A lower bound worked in full for triplet SeS, (4e, 4o)

The bond length is set to 2.04 Å. H is the Coulomb Hamiltonian of 4 electrons in the 4 natural orbitals of a ³A₂ CASSCF/cc-pVTZ solution, with 23 inner orbitals (12 a₁, 1 a₂, 5 b₁, 5 b₂) kept full.

Orbitals (C2v labels; main atomic weights):
1 (a₁): σ; Se 4p 52%, S 3p 39%
2 (b₁), 3 (b₂): π*; Se 4p 55%, S 3p 45%
4 (a₁): σ*; Se 4p 43%, S 3p 33%, non-valence 11%

With E_pq = Σ_σ a†_pσ a_qσ, and leaving out the constant energy of the nuclei and inner orbitals, H = Σ h_pq E_pq + ½ Σ (pq|rs)(E_pq E_rs − δ_qr E_ps). The integrals below, rounded to whole millihartrees (mEh), define this finite model, whose lower bounds say nothing about the continuum. Those not related to them by permutation symmetry are zero.
h₁₁ = −1622, h₂₂ = −1295, h₃₃ = −1295, h₄₄ = −1124, h₁₄ = 36
(11|11) = 429, (22|22) = 335, (33|33) = 335, (44|44) = 439, (11|22) = 331, (11|33) = 331, (11|44) = 424, (22|33) = 306, (22|44) = 339, (33|44) = 339
(12|12) = 15, (13|13) = 15, (14|14) = 109, (23|23) = 15, (24|24) = 16, (34|34) = 16
(11|14) = −21, (12|24) = −3, (13|34) = −3, (14|22) = −9, (14|33) = −9, (14|44) = −22

Enclose its lowest triplet energy E by a trial state and a certificate short enough to check.

Energy bounds are rounded outwards (lower ones down, upper ones up), and floors on eigenvalues and the certificate's constant are rounded down. Gaps come from the printed energies.

The determinant Φ with occupations |2110⟩ and parallel open spins has E₀ = 2h₁₁ + h₂₂ + h₃₃ + (11|11) + 2(11|22) + 2(11|33) + (22|33) − (12|12) − (13|13) − (23|23) = −3820. These orthogonal functions have its spin:
E₄₁²Φ/2, with coupling to Φ (14|14) = 109, lies −2h₁₁ + 2h₄₄ − (11|11) + (44|44) − 2(11|22) − 2(11|33) + 2(22|44) + 2(33|44) + (12|12) + (13|13) − (24|24) − (34|34) = 1036 above it
On Φ and these, H − E₀ has the lower triangle [0; 109, 1036]. The coefficients 1, −0.1 give E ≤ −3820 − 11.44/1.01 ≤ −3831.32. Full CI, which is numerically exact, gives E ≤ −3831.442, so the correlation energy E₀ − E is 11.442 mEh.

On 4 electrons, H is a sum over pairs of K = (h + h′)/3 + v, where h and h′ act on the pair's two electrons and v is their repulsion. A triplet has on average 2 singlet and 4 triplet pairs. Each costs at least K's lowest eigenvalue for its spin (the D condition). The normalized pair 11 has 2×(−1622)/3 + 429 = −652.3, and 12 has (−1622 − 1295)/3 + 331 ± 15. Here are K's blocks, as rounded lower triangles, each with a floor on its eigenvalues that was proved by exact elimination.
Singlet 11, 14, 22, 33, 44: [−652.3; −12.7, −382.3; 15.0, −4.2, −528.3; 15.0, −4.2, 15.0, −528.3; 109.0, −14.1, 16.0, 16.0, −310.3] ≥ −685.5
Singlet 12: at least −626.4
Singlet 13: at least −626.4
Singlet 23: at least −542.4
Singlet 24: at least −451.4
Singlet 34: at least −451.4
Triplet 12, 24: [−656.3; −6.0, −483.3] ≥ −656.6
Triplet 13, 34: [−656.3; −6.0, −483.3] ≥ −656.6
Triplet 14: at least −600.4
Triplet 23: at least −572.4
So E ≥ −2×685.5 − 4×656.6 = −3997.4, a gap of 1450% of the correlation energy.

Holes give the Q condition. The full shell has the Fock elements F₁₁ = −1622 + 429 + 2×331 − 15 + 2×331 − 15 + 2×424 − 109 = 840, F₂₂ = −1295 + 335 + 2×331 − 15 + 2×306 − 15 + 2×339 − 16 = 946, F₃₃ = −1295 + 335 + 2×331 − 15 + 2×306 − 15 + 2×339 − 16 = 946, F₄₄ = −1124 + 439 + 2×424 − 109 + 2×339 − 16 + 2×339 − 16 = 1378 and F₁₄ = −37, and the energy tr(h + F) = −1226. Its 4 holes have −F for h and the same repulsion, and form 2 singlet and 4 triplet pairs.
Singlet 11, 14, 22, 33, 44: [−131.0; −12.3, −206.3; 15.0, −4.2, −295.7; 15.0, −4.2, 15.0, −295.7; 109.0, −13.7, 16.0, 16.0, −479.7] ≥ −512.4
Singlet 12, 24: [−249.3; 0.3, −419.7] ≥ −419.8
Singlet 13, 34: [−249.3; 0.3, −419.7] ≥ −419.8
Singlet 23: at least −309.7
Triplet 12, 24: [−279.3; −6.3, −451.7] ≥ −452.0
Triplet 13, 34: [−279.3; −6.3, −451.7] ≥ −452.0
Triplet 14: at least −424.4
Triplet 23: at least −339.7
So E ≥ −1226 − 2×512.4 − 4×452.0 = −4058.8, a gap of 1987%.

Subtracting squares first does better. Let γ_pq = ⟨E_pq⟩ and Γ_pq,rs = Σ_στ ⟨a†_pσ a†_qτ a_sτ a_rσ⟩ = Γ_qp,sr = Γ_rs,pq in a real state, so that ⟨H⟩ = Σ h_pq γ_pq + ½ Σ (pr|qs) Γ_pq,rs. ‖B‖² is ⟨B†B⟩ summed over any spin components, P†_pq = a†_p↑a†_q↓ + a†_q↑a†_p↓ (one term if p = q), and σ_pq = a†_p σ a_q with Pauli's matrices.
s₁ = ‖σ₁₁ + 0.06σ₁₄‖² = 3γ₁₁ + 0.0108γ₄₄ + 0.36γ₁₄ − 3Γ₁₁,₁₁ − 0.0072Γ₁₄,₁₄ − 0.0036Γ₁₄,₄₁ − 0.36Γ₁₁,₁₄
s₂ = ‖P†₁₁ + 0.1P†₄₄ + 0.03P†₂₂ + 0.03P†₃₃‖² = 1.0118 − γ₁₁ − 0.0009γ₂₂ − 0.0009γ₃₃ − 0.01γ₄₄ + 0.5Γ₁₁,₁₁ + 0.00045Γ₂₂,₂₂ + 0.00045Γ₃₃,₃₃ + 0.005Γ₄₄,₄₄ + 0.03Γ₁₁,₂₂ + 0.03Γ₁₁,₃₃ + 0.1Γ₁₁,₄₄ + 0.0009Γ₂₂,₃₃ + 0.003Γ₂₂,₄₄ + 0.003Γ₃₃,₄₄
s₃ = ‖σ₁₄ − 0.1σ₄₁ + 0.02σ₂₂ + 0.02σ₃₃‖² = 0.03γ₁₁ + 0.0012γ₂₂ + 0.0012γ₃₃ + 3γ₄₄ − 2.02Γ₁₄,₁₄ − 1.01Γ₁₄,₄₁ − 0.0012Γ₂₂,₂₂ − 0.0008Γ₂₃,₂₃ − 0.0016Γ₂₃,₃₂ − 0.0012Γ₃₃,₃₃ + 0.6Γ₁₁,₄₄ − 0.072Γ₁₂,₂₄ − 0.036Γ₁₂,₄₂ − 0.072Γ₁₃,₃₄ − 0.036Γ₁₃,₄₃

In ⟨H⟩ − 66.2s₁ − 453.4s₂ − 87.8s₃, these coefficients change:
constant: −1.0118×453.4 ≥ −458.76
γ₁₁: −1622 − 3×66.2 + 453.4 − 0.03×87.8 ≈ −1369.83
γ₂₂: −1295 + 0.0009×453.4 − 0.0012×87.8 ≈ −1294.7
γ₃₃: −1295 + 0.0009×453.4 − 0.0012×87.8 ≈ −1294.7
γ₄₄: −1124 − 0.0108×66.2 + 0.01×453.4 − 3×87.8 ≈ −1383.58
γ₁₄: 72 − 0.36×66.2 ≈ 48.17
Γ₁₁,₁₁: 214.5 + 3×66.2 − 0.5×453.4 = 186.4
Γ₁₄,₁₄: 424 + 0.0072×66.2 + 2.02×87.8 ≈ 601.83
Γ₁₄,₄₁: 109 + 0.0036×66.2 + 1.01×87.8 ≈ 197.92
Γ₂₂,₂₂: 167.5 − 0.00045×453.4 + 0.0012×87.8 ≈ 167.4
Γ₂₃,₂₃: 306 + 0.0008×87.8 ≈ 306.07
Γ₂₃,₃₂: 15 + 0.0016×87.8 ≈ 15.14
Γ₃₃,₃₃: 167.5 − 0.00045×453.4 + 0.0012×87.8 ≈ 167.4
Γ₄₄,₄₄: 219.5 − 0.005×453.4 ≈ 217.23
Γ₁₁,₁₄: −42 + 0.36×66.2 ≈ −18.17
Γ₁₁,₂₂: 15 − 0.03×453.4 ≈ 1.4
Γ₁₁,₃₃: 15 − 0.03×453.4 ≈ 1.4
Γ₁₁,₄₄: 109 − 0.1×453.4 − 0.6×87.8 = 10.98
Γ₁₂,₂₄: −6 + 0.072×87.8 ≈ 0.32
Γ₁₂,₄₂: −18 + 0.036×87.8 ≈ −14.84
Γ₁₃,₃₄: −6 + 0.072×87.8 ≈ 0.32
Γ₁₃,₄₃: −18 + 0.036×87.8 ≈ −14.84
Γ₂₂,₃₃: 15 − 0.0009×453.4 ≈ 14.59
Γ₂₂,₄₄: 16 − 0.003×453.4 ≈ 14.64
Γ₃₃,₄₄: 16 − 0.003×453.4 ≈ 14.64
Sharing each, unrounded, among its equal moments gives new integrals, and a new K.
Singlet 11, 14, 22, 33, 44: [−540.42; −1.49, −118.06; 1.40, −4.24, −528.33; 1.40, −4.24, 14.59, −528.33; 10.98, −19.76, 14.64, 14.64, −487.92] ≥ −542.93
Singlet 12, 24: [−542.18; 0.77, −537.76] ≥ −542.32
Singlet 13, 34: [−542.18; 0.77, −537.76] ≥ −542.32
Singlet 23: at least −541.93
Triplet 12, 24: [−572.18; −0.45, −569.76] ≥ −572.27
Triplet 13, 34: [−572.18; −0.45, −569.76] ≥ −572.27
Triplet 14: at least −513.89
Triplet 23: at least −572.21
So E ≥ −458.76 − 2×542.93 − 4×572.27 = −3833.70, a gap of 20%, and with the short trial state −3833.70 ≤ E ≤ −3831.32.

What each square buys, with the weights optimized afresh each time:
square | E ≥ with those up to it | E ≥ with all but it
s₁ | −3955.2 | −3958.4
s₂ | −3843.5 | −3938.3
s₃ | −3833.6 | −3843.5

A semidefinite program over all squares of aa, a†a† and a†a (DQG) certifies −3831.485 (a gap of 0.38%, in 0.04 s). Adding T1 and T2′, the sums of two squares of cubic operators whose three-electron terms cancel, gives −3831.443 (exact but for rounding).